The Ising ferromagnet in a field on a two-dimensional net with coordination 2, 3, 4 and 5, from its Lee–Yang zeros

The infinite net has sites A to E in each cell (r₁,r₂). The bonds are A–C, A–C(0,−1), A–D, A–D(0,−1), B–C, B–E(−1,0), C–C(0,1), D–E, E–E(0,1) and their translates, where a bare letter means cell 0. Relative to all spins up, each bond of unlike spins has weight u = e^(−2βJ) = 2/5, and each down spin z = e^(−2βh) = 1/2. Bound p = lim (ln Z)/N per site.

Bounds are rounded outwards (lower ones down, upper ones up), and the table's gaps come from the printed numbers.

By Lee and Yang all zeros lie at z = e^(iθ), so p is the mean of g(x) = ½ ln(1/4 + (1/2)x) over x = 2 − 2cos θ in [0, 4], and g's derivatives alternate in sign. The cluster expansion p = Σ bₖzᵏ gives cₖ = ⟨cos kθ⟩ = −k bₖ, and then ⟨x⟩ = 2 − 2c₁, ⟨x²⟩ = 6 − 8c₁ + 2c₂, and so on.

A cell has one site of coordination 2, one site of coordination 3, two sites of coordination 4 and one site of coordination 5, nine bonds, one triangle and one four-ring. Expanding the density of down spins on Weitz's tree of self-avoiding walks gives, per cell of five sites:
5b₁ = u² + u³ + 2u⁴ + u⁵, so c₁ ≈ −0.05709
5b₂ = (1/2)u⁴ + 4u⁵ − (1/2)u⁶ − 2u⁷ − u⁸ − 2u⁹ − (3/2)u¹⁰, so c₂ ≈ −0.01884
5b₃ = u⁵ + (7/3)u⁶ + 5u⁷ − u⁸ − (47/3)u⁹ − 8u¹⁰ + 8u¹¹ + (5/3)u¹² − u¹³ + 6u¹⁴ + (10/3)u¹⁵, so c₃ ≈ −0.01366
5b₄ = u⁶ + 5u⁷ + (45/4)u⁸ − 6u⁹ − 37u¹⁰ − 22u¹¹ + (19/4)u¹² + 28u¹³ + 48u¹⁴ + u¹⁵ − (41/2)u¹⁶ + 14u¹⁷ − 20u¹⁹ − (35/4)u²⁰, so c₄ ≈ −0.01094
5b₅ = 2u⁷ + 8u⁸ + 17u⁹ + (11/5)u¹⁰ − 65u¹¹ − 142u¹² − 17u¹³ + 277u¹⁴ + (831/5)u¹⁵ − 119u¹⁶ − 12u¹⁷ − 33u¹⁸ − 149u¹⁹ + (37/5)u²⁰ + 19u²¹ − 70u²² + 14u²³ + 70u²⁴ + (126/5)u²⁵, so c₅ ≈ −0.008847
The next cₖ are about −0.00768, −0.00665, −0.00591, −0.00565, −0.00536, −0.00519.

For k = 0, 1, …, the moments mₖ = ⟨xᵏ⟩ begin 1, 33034/15625, then about 6.41903, 21.5139, 75.5355, 272.484. The means of (4 − x)xᵏ begin 29466/15625, then about 2.03768, 4.16222, 10.5200, 29.6584. These means, and the rules and series below, use the unrounded cₖ.

A Gauss, Radau or Lobatto rule replaces the spectrum by a few weighted nodes with the same moments up to order K, fixing none, one or both ends of x's range as nodes. The others are the roots of a polynomial that is orthogonal under the weight which vanishes at those ends. The rule integrates a Hermite interpolant of g, whose remainder has one sign, so rules with a node at 0 give lower bounds and the others upper bounds.
K = 1: Lobatto gives 0.4715 g(0) + 0.5285 g(4) ≈ −0.327 + 0.214, so p ≥ −0.113.
   Gauss gives g(2.114), so p ≤ 0.134.
K = 2: Radau gives 0.3037 g(0) + 0.6963 g(3.036) ≈ −0.2105 + 0.1984, so p ≥ −0.013.
   Radau gives 0.6459 g(1.081) + 0.3541 g(4) ≈ −0.076 + 0.144, so p ≤ 0.068.
K = 3: Lobatto gives 0.22206 g(0) + 0.50965 g(2.043) + 0.26829 g(4) ≈ −0.154 + 0.061 + 0.109, so p ≥ 0.016.
   Gauss, from the roots of x² − 4.075x + 2.196, gives 0.4725 g(0.6391) + 0.5275 g(3.436) ≈ −0.133 + 0.179, so p ≤ 0.046.
K = 4: Radau, from the roots of x² − 5.046x + 5.144, gives 0.1740 g(0) + 0.39923 g(1.418) + 0.42672 g(3.628) ≈ −0.1206 − 0.0084 + 0.1546, so p ≥ 0.025.
   Radau, from the roots of x² − 3.0721x + 1.1123, gives 0.3707 g(0.4193) + 0.4144 g(2.653) + 0.2149 g(4) ≈ −0.1441 + 0.0943 + 0.0871, so p ≤ 0.038.

Gaps are relative to the last row's midpoint, p ≈ 0.0317, and K = 9 is skipped.
K | p ≥ | p ≤ | gap/p
5 | 0.0292 | 0.0341 | 15%
6 | 0.0306 | 0.0328 | 6.9%
7 | 0.03126 | 0.03218 | 2.9%
8 | 0.03152 | 0.03193 | 1.3%
10 | 0.031684 | 0.031768 | 0.26%
11 | 0.031707 | 0.031746 | 0.12%
These rules and 11 exact moments took 3 s. Up to K = 2 the lower rules don't beat the trivial p ≥ 0. The cluster expansion begins with about 0.02854 + 0.002355 + 0.0005691 + 0.0001709 ≈ 0.03164. Over a range of z, until the bounds grow wide, K = 8 gives:
z | p ≥ | p ≤
1/10 | 0.005807 | 0.005808
1/4 | 0.014944 | 0.014946
1/2 | 0.03152 | 0.03193

The magnetization is M = ⟨(3/4)/(1/4 + (1/2)x)⟩. That function's derivatives have the opposite signs, so the K = 11 rules swap sides and give 0.92728 ≤ M ≤ 0.92819. Using only |cₖ| ≤ 1 beyond order 11 would leave a gap of 7.6×10⁻⁵ in p, 1.9 times the one in the row K = 11.